A particle in a polyiamond of 37 triangles

·· ·· ·· ·· ·· ▲A ·· ·· ·· ··
·· ▼B ▲C ▼D ▲E ▼F ▲G ·· ▲H ··
·· ·· ▼I ▲J ▼K ▲L ▼M ▲N ▼O ▲P
·· ·· ▲Q ▼R ▲S ▼T ▲U ▼V ·· ··
·· ▲W ▼X ▲Y ▼Z ▲a ▼b ▲c ▼d ··
▲e ▼f ▲g ▼h ▲i ▼j ▲k ·· ·· ··

These equilateral triangles of side 1 are joined along their common edges. Bound the lowest eigenvalue λ₁ of the continuum −∇² with hard walls. Then enclose the next levels.

Bounds are rounded outwards (lower ones down, upper ones up), and the tabulated levels μ are rounded down. Gaps and ratios come from the printed bounds.

The area is 37√3/4, so Faber–Krahn gives λ₁ ≥ 1.134. Along the three lattice directions, chord lengths ℓ are at most (6, 5, 4) in J; (5, 5, 4) in Z, a and j; (6, 4, 4) in K. Each chord costs at least π²/ℓ², |∇ψ|² is 2/3 of the three squared derivatives' sum, and no triangle, listed or not, has a smaller Σ1/ℓ² than the first, so λ₁ ≥ (2π²/3)(1/36 + 1/25 + 1/16) ≥ 0.8571.

Crouzeix–Raviart functions are linear on each triangle and match only at edge midpoints. Their lowest level μ obeys μu = 16u − 4s, where s sums u over the other edges of an edge's two triangles. By Collatz–Wielandt, the largest s/u for any positive u on the 44 inner edges bounds μ from below:

edge | u | s | s/u ≤
AF | 16 | 34 + 24 = 58 | 3.625
BC | 10 | 16 + 19 = 35 | 3.500
CD | 16 | 10 + 19 + 29 = 58 | 3.625
CI | 19 | 10 + 16 + 40 = 66 | 3.474
DE | 29 | 16 + 34 + 55 = 105 | 3.621
EF | 34 | 16 + 29 + 55 + 24 = 124 | 3.648
EK | 55 | 29 + 34 + 64 + 74 = 201 | 3.655
FG | 24 | 16 + 34 + 37 = 87 | 3.625
GM | 37 | 24 + 66 + 45 = 135 | 3.649
HO | 11 | 28 + 11 = 39 | 3.546
IJ | 40 | 19 + 64 + 63 = 146 | 3.650
JK | 64 | 55 + 40 + 63 + 74 = 232 | 3.625
JR | 63 | 40 + 64 + 48 + 78 = 230 | 3.651
KL | 74 | 55 + 64 + 66 + 84 = 269 | 3.636
LM | 66 | 37 + 74 + 84 + 45 = 240 | 3.637
LT | 84 | 74 + 66 + 89 + 77 = 306 | 3.643
MN | 45 | 37 + 66 + 28 + 33 = 164 | 3.645
NO | 28 | 11 + 45 + 33 + 11 = 100 | 3.572
NV | 33 | 45 + 28 + 47 = 120 | 3.637
OP | 11 | 11 + 28 = 39 | 3.546
QR | 48 | 63 + 34 + 78 = 175 | 3.646
QX | 34 | 48 + 26 + 48 = 122 | 3.589
RS | 78 | 63 + 48 + 89 + 85 = 285 | 3.654
ST | 89 | 84 + 78 + 85 + 77 = 324 | 3.641
SZ | 85 | 78 + 89 + 69 + 73 = 309 | 3.636
TU | 77 | 84 + 89 + 47 + 61 = 281 | 3.650
UV | 47 | 33 + 77 + 61 = 171 | 3.639
Ub | 61 | 77 + 47 + 61 + 37 = 222 | 3.640
WX | 26 | 34 + 13 + 48 = 95 | 3.654
Wf | 13 | 26 + 8 + 13 = 47 | 3.616
XY | 48 | 34 + 26 + 69 + 46 = 175 | 3.646
YZ | 69 | 85 + 48 + 46 + 73 = 252 | 3.653
Yh | 46 | 48 + 69 + 24 + 27 = 168 | 3.653
Za | 73 | 85 + 69 + 61 + 51 = 266 | 3.644
ab | 61 | 61 + 73 + 51 + 37 = 222 | 3.640
aj | 51 | 73 + 61 + 28 + 22 = 184 | 3.608
bc | 37 | 61 + 61 + 11 = 133 | 3.595
cd | 11 | 37 | 3.364
ef | 8 | 13 + 13 = 26 | 3.250
fg | 13 | 13 + 8 + 24 = 45 | 3.462
gh | 24 | 46 + 13 + 27 = 86 | 3.584
hi | 27 | 46 + 24 + 28 = 98 | 3.630
ij | 28 | 51 + 27 + 22 = 100 | 3.572
jk | 22 | 51 + 28 = 79 | 3.591

So μ ≥ 16 − 4×201/55 = 76/55, from EK. Liu's bound 1/λ₁ ≤ 1/μ + (0.1893h)² allows for what such functions miss on triangles of side h. With h = 1 it gives λ₁ ≥ 1.316. From above, take a continuous piecewise linear ψ with these values on the lattice with h = 1/2, where dots lie on the wall:

                         ·
                       ·   ·
     ·   ·   ·   ·   ·   2   ·       ·
       ·   1   4   6   7   5   ·   ·   ·
         ·   4   8  11  11   7   ·   1   ·
           ·   7  13  16  13   8   3   1   ·
             ·  12  18  18  13   6   ·   ·   ·
           ·   9  17  19  16   8   ·
         ·   7  14  18  16  10   ·   ·   ·
       ·   5  11  15  14  10   4   1   ·
     ·   3   7  10  11   8   ·   ·   ·
   ·   1   3   5   6   5   2   ·
 ·   ·   ·   ·   ·   ·   ·   ·   ·

With Σψ² = 5320 and Σψψ′ = 14244 over neighbouring pairs, λ₁ ≤ 32(15960 − 14244)/(15960 + 14244) ≤ 1.819. On finer meshes, the same two methods give:

h | edges | μ | lower | upper | gap/upper | time
1/2 | 199 | 1.593 | 1.570 | 1.807 | 13% | 10 ms
1/4 | 842 | 1.6476 | 1.641 | 1.726 | 4.9% | 20 ms
1/8 | 3460 | 1.6686 | 1.667 | 1.699 | 1.9% | 50 ms
1/16 | 14024 | 1.6769 | 1.676 | 1.689 | 0.77% | 0.9 s (also bounding λ₂ to λ₉)

The finest mesh also proves λ₂ ≥ ρ = 3.12. For a normalized trial state u of energy Λ < ρ and a field σ with div σ = −Λu, let η² = ∫|σ − ∇u|². Lehmann–Goerisch gives 1/λ₁ ≤ 1/Λ + ρη²/(Λ²(ρ − Λ)).

degree | triangles | η² | lower | upper Λ | gap/upper | time
2 | 148 | 0.0221 | 1.651 | 1.699 | 2.8% | 10 ms
4 | 148 | 0.0055 | 1.674 | 1.6861 | 0.72% | 20 ms
2 | 260, graded | 0.003023 | 1.6786 | 1.685243 | 0.39% | 20 ms
4 | 372, graded | 2.63×10⁻⁵ | 1.682547 | 1.682605 | 0.0034% | 80 ms

With λ₆ ≥ 8.28 and five trial states of degree 4, the matrix form of the same bound gives:

level | Liu, h = 1/16 | lower | upper | upper over λ₁'s
2 | 3.128 | 3.13523 | 3.13531 | 1.86
3 | 4.739 | 4.75720 | 4.75752 | 2.83
4 | 5.810 | 5.83032 | 5.83075 | 3.47
5 | 6.419 | 6.44777 | 6.44874 | 3.83